Exactly solvable pieces for the spin-1/2 Heisenberg model on a bond-depleted square lattice, J = (1, 3/4, 2/3, 1)

Spins 1/2 sit on an infinite square lattice with 1/6 of its bonds removed. Its 2D cell has six sites (A1, A2, B1 to B4), and A2(1,0) is A2 shifted by (1,0) cells. Each cell's ten bonds form four symmetry classes:
class 1, J₁ = 1: B1–B3, B2–B4 (making dimers)
class 2, J₂ = 3/4: A1–A2, A1–A2(1,0) (making chains)
class 3, J₃ = 2/3: A1–B1, A1–B2, A2–B3(−1,0), A2–B4 (making three-site paths)
class 4, J₄ = 1: B1–B2(0,−1), B3–B4(1,−1) (making dimers)
H = Σ J Sᵢ·Sⱼ counts each bond once, with ħ = 1. Bound the ground-state energy per site, e.

Decimal bounds are rounded outwards (lower ones down, upper ones up). Gaps and percentages come from the printed numbers.

Let cₖ be the mean of ⟨S·S⟩ over class k. The classes have 1/3, 1/3, 2/3 and 1/3 bonds per site, so e = (1/3)c₁ + (1/4)c₂ + (4/9)c₃ + (1/3)c₄. An operator inequality on a small piece, averaged over its symmetry copies, constrains c₁, c₂, c₃ and c₄ in any state. Minimizing e under such constraints gives a lower bound. A piece's sites are numbered as listed, and a sum of spins shares its letter with its quantum number.

Single bonds allow −3/4 ≤ c₁, c₂, c₃, c₄ ≤ 1/4, so e ≥ −49/48, with the optimum c = (−3/4, −3/4, −3/4, −3/4).

Stars.
(a) On the two-arm star {B1, B3, B2(0,−1)}, K = S₂+S₃ and T = S₁+K give S₁·K = (1/2)T(T+1) − (1/2)K(K+1) − 3/8, with minimum −1 at (K, T) = (1, 1/2) (next 0 at (0, 1/2), then 1/2 at (1, 3/2)). Its bonds 1–2 (class 1) and 1–3 (class 4) give c₁ + c₄ ≥ −1, which the last optimum's −3/2 violates.
(b) On the three-arm star {A1, A2, B1, A2(1,0)}, K = S₂+S₃+S₄ and T = S₁+K give S₁·K = (1/2)T(T+1) − (1/2)K(K+1) − 3/8, with minimum −5/4 at (K, T) = (3/2, 1) (next −3/4 at (1/2, 0), then 1/4 at (1/2, 1)). Its bonds 1–2, 1–4 (class 2) and 1–3 (class 3) give 2c₂ + c₃ ≥ −5/4, which the last optimum's −9/4 violates.
(c) The three-arm star {B1, A1, B3, B2(0,−1)} has the levels of (b). Its bonds 1–3 (class 1), 1–2 (class 3) and 1–4 (class 4) give c₁ + c₃ + c₄ ≥ −5/4, which the last optimum's −9/4 violates.
By (a), (b) and (c), e = (1/72)(c₁ + c₄) + (1/8)(2c₂ + c₃) + (23/72)(c₁ + c₃ + c₄) ≥ −1/72 − 5/32 − 115/288 = −41/72, now at c = (−1/4, −1/2, −1/4, −3/4).

Complete multipartite pieces.
(d) On the square {A1, B3, B1, A2(1,0)} (opposite corners first), K = S₁+S₂, L = S₃+S₄ and T = K+L give K·L = (1/2)T(T+1) − (1/2)L(L+1) − (1/2)K(K+1), with minimum −2 at (K, L, T) = (1, 1, 0) (next −1 at (1, 1, 1)). Its bonds 2–3 (class 1), 1–4 (class 2) and 1–3, 2–4 (class 3) give c₁ + c₂ + 2c₃ ≥ −2, which the last optimum's −5/4 satisfies.
They gain nothing, as c = (−1/4, −1/2, −1/4, −3/4) still satisfies the one inequality kept for these pieces.

Trial states give upper bounds.
Put A2, B1 and B2 down and A1, B3 and B4 up, reversing with each step along the second axis. Then 2 of 2, 2 of 2, 4 of 4 and 2 of 2 bonds are antiparallel, so c = (−1/4, −1/4, −1/4, −1/4) and e ≤ −49/144 < −0.3402.
On each antiparallel bond, with i up and j down, now apply exp(−2iθ SˣᵢSʸⱼ), and write s = sin θ, u = cos θ. These gates commute, and a partner of spin S shortens a site's mean spin by u^(2S). Summing 2S over a site's partners gives m = 4 (A1, A2) and 3 (B1, B2, B3, B4). With g = uᵐ⁻¹, a gated bond's ⟨S·S⟩ is multiplied by gᵢgⱼ + s(gᵢ + gⱼ):
  c₁ = −(1/4)u⁴ − (1/2)su²
  c₂ = −(1/4)u⁶ − (1/2)su³
  c₃ = −(1/4)u⁵ − (1/4)su² − (1/4)su³
  c₄ = −(1/4)u⁴ − (1/2)su²
At s = 0.32, c ≈ (−0.3450, −0.3169, −0.3307, −0.3450) and e ≤ −0.4562.
Or isolate the bond {A1, A2} and the bonds {B1, B3} and {B2, B4}, repeated in every cell. Rotation-averaged ground states make all other bonds vanish. So e ≤ (−9/16 − 2 × 3/4)/6 = −11/32 = −0.34375.

Each row keeps the pieces above it, except in the last column. Gaps run from the exact fractions above to the −0.4562 of the gated state, relative to its magnitude.
pieces added | inequalities kept for these pieces (the strongest for each left side) | e ≥ | gap | e ≥ from these and single bonds
single bonds | 8 | −1.0209 | 124% | −1.0209
stars | 9 | −0.5695 | 25% | −0.5695
complete multipartite pieces | 1 | −0.5695 | 25% | −0.7987
The last column also rests on:
  for complete multipartite pieces, e = (1/9)c₁ + (1/36)c₂ + (1/3)c₄ + (2/9)(c₁ + c₂ + 2c₃) ≥ −1/12 − 1/48 − 1/4 − 4/9 = −115/144
Of the inequalities kept in all rows together, six aren't printed above, as no bound in the table needs them.

So −0.5695 ≤ e ≤ −0.4562. The gated state leaves slack 0.3100 in (a), 0.2855 in (b) and 0.2293 in (c). Multiplied by 1/72, 1/8 and 23/72, that is 4%, 31% and 65% of the gap of 0.1133. With e ≤ −0.4562, the inequalities above force −0.678 ≤ c₂ ≤ 0.176; c₃ ≤ 0.105.

Varying J₄ alone also uses:
  c₁ + c₃ ≥ −1, from equal weights on the two-arm star {B1, A1, B3}
The bound is then a broken line:
J₄ | optimal c | e ≥
0 to 1 | (−3/4, −1/2, −1/4, −1/4) | −35/72 − (1/12)J₄
1 to 2 | (−1/4, −1/2, −1/4, −3/4) | −23/72 − (1/4)J₄